A particle in a polyomino of 15 squares with two partitions

· · A B · ·
· C D E · ·
· F G H I ·
J K L M N O

A to O are unit squares. Walls of zero thickness stand between D and E and between E and H. Bound the lowest eigenvalue λ of the continuum −∇² in the lettered region, with ψ = 0 on its walls. Then bound the probabilities of some well-occupied squares.

Bounds, including those on probabilities, are rounded outwards (lower ones down, upper ones up). Gaps and the probabilities' ranges come from the printed bounds.

Enlarging the region lowers λ, so the enclosing 6×4 box gives λ ≥ π²(1/36 + 1/16) ≥ 0.8910. Rounding it into a disc of the same area 15 also lowers it (Faber–Krahn), so λ ≥ 2.4048²π/15 ≥ 1.211. Along a wall-to-wall chord of length ℓ, the kinetic energy is at least π²/ℓ² per unit probability. Summed over the axis-parallel chords through a point, 1/ℓ² is 1/36 + 1/16 = 13/144 in L; 1/16 + 1/16 = 1/8 in G; 1/36 + 1/9 = 5/36 in K; 1/16 + 1/9 = 25/144 in F; 1/36 + 1/4 = 5/18 in M and N; 1/16 + 1/4 = 5/16 in A, D, H and I; and no less in B, C, E, J and O. So λ ≥ 13π²/144 ≥ 0.8910.

The inscribed 4×2 rectangle FGHIKLMN gives λ ≤ 5π²/16 ≤ 3.085. A better trial state mixes the normalized ground states of three rectangles, each extended by zero: u₁ on FGHIKLMN (4×2, level 3.085), u₂ on CDFGKL (2×3, level 3.565) and u₃ on ADGL (1×4, level 10.49). Where they overlap, (∫uᵢuⱼ, ∫∇uᵢ·∇uⱼ) is (0.486, 0.834) for u₁u₂; (0.347, 0.430) for u₁u₃; (0.534, 1.65) for u₂u₃. These are rounded to the safe side, and ψ = 10u₁ + 6u₂ + u₃ has ∫ψ² ≥ 208.668 and ∫|∇ψ|² ≤ 575.81, so λ ≤ 2.760.

Hersch's method gives each shared edge its own number p, and adds p∫ψ² over that edge to the energy on one side and −p∫ψ² on the other, which changes nothing in total. Each square then separates into intervals with these Robin coefficients at their ends (∞ at walls), and λ is at least the lowest square's level. The table gives each interval's two coefficients and its ground state, with rounded constants and coordinates measured within the square, and adds up the exact levels, each rounded down.

square | x ends: ground state | y ends: ground state | level ≥
A | (∞, 1.96): sin(2.28x) | (−1.81, ∞): sinh(1.69(1−y)) | 5.201 − 2.860 = 2.341
B | (−1.96, ∞): sinh(1.87(1−x)) | (2.76, ∞): sin(2.42(1−y)) | −3.493 + 5.863 = 2.370
C | (∞, −0.61): sin(1.04x) | (−0.54, ∞): sin(1.12(1−y)) | 1.082 + 1.259 = 2.341
D | (0.61, ∞): sin(1.88(1−x)) | (−1.16, 1.81): sinh(1.10(1−y) + 0.70) | 3.549 − 1.207 = 2.342
E | (∞, ∞): sin(πx) | (∞, −2.76): sinh(2.74y) | 9.869 − 7.491 = 2.378
F | (∞, −0.41): sin(1.26x) | (0.29, 0.54): cos(0.874y − 0.32) | 1.575 + 0.763 = 2.338
G | (0.41, 0.78): cos(1.03x − 0.38) | (0.39, 1.16): cos(1.13y − 0.33) | 1.057 + 1.277 = 2.334
H | (−0.78, 0.88): sinh(0.754(1−x) + 1.3) | (0.23, ∞): sin(1.70(1−y)) | −0.569 + 2.906 = 2.337
I | (−0.88, ∞): sin(0.593(1−x)) | (−0.22, ∞): sin(1.42(1−y)) | 0.351 + 2.007 = 2.358
J | (∞, −2.76): sinh(2.74x) | (∞, ∞): sin(πy) | −7.491 + 9.869 = 2.378
K | (2.76, −0.5): sin(0.703x + 0.25) | (∞, −0.29): sin(1.36y) | 0.494 + 1.851 = 2.345
L | (0.5, 0.27): cos(0.844x − 0.53) | (∞, −0.39): sin(1.27y) | 0.712 + 1.622 = 2.334
M | (−0.27, 0.96): sin(0.590(1−x) + 0.55) | (∞, −0.23): sin(1.41y) | 0.348 + 1.985 = 2.333
N | (−0.96, 2.76): sinh(0.733(1−x) + 0.27) | (∞, 0.22): sin(1.70y) | −0.538 + 2.888 = 2.350
O | (−2.76, ∞): sinh(2.74(1−x)) | (∞, ∞): sin(πy) | −7.491 + 9.869 = 2.378

Hence λ ≥ 2.333, set by M. Subdividing tightens this. Each row below uses the optimal p on its grid for the lower bound, and Rayleigh–Ritz with piecewise biquadratic functions for the upper one. Graded parts grow as 1:3:5:… from both ends.

parts per side | numbers p | functions | lower | upper | gap/upper | time
1 | 18 | 37 | 2.338 | 2.515 | 7.0% | 8 ms
2 equal | 96 | 193 | 2.402 | 2.492 | 3.6% | 20 ms
4 equal | 432 | 865 | 2.442 | 2.484 | 1.7% | 50 ms
8 equal | 1824 | 3649 | 2.463 | 2.482 | 0.77% | 0.2 s
8 graded | 1824 | 3649 | 2.4701 | 2.4796 | 0.38% | 0.2 s
16 graded | 7488 | 14977 | 2.4765 | 2.4793 | 0.11% | 0.9 s

The certificate's 2.333 closes 88% of the gap between Faber–Krahn's 1.211 and the upper bound 2.4793.

Add a potential ±v where the ground state has probability P. As a trial state it gives λ(±v) ≤ λ ± vP, so with λ ≤ 2.4793, Hersch's lower bounds on λ(+v) and λ(−v) confine P.

place | v | λ(+v) ≥ | λ(−v) ≥ | proved range of P | best trial state
G | 0.5 | 2.6256 | 2.3118 | 29.2% to 33.5% | 31.3%
L | 0.5 | 2.5511 | 2.3907 | 14.3% to 17.8% | 16.1%
F | 0.5 | 2.5373 | 2.4033 | 11.6% to 15.2% | 13.4%
H | 0.5 | 2.5269 | 2.4141 | 9.5% to 13.1% | 11.2%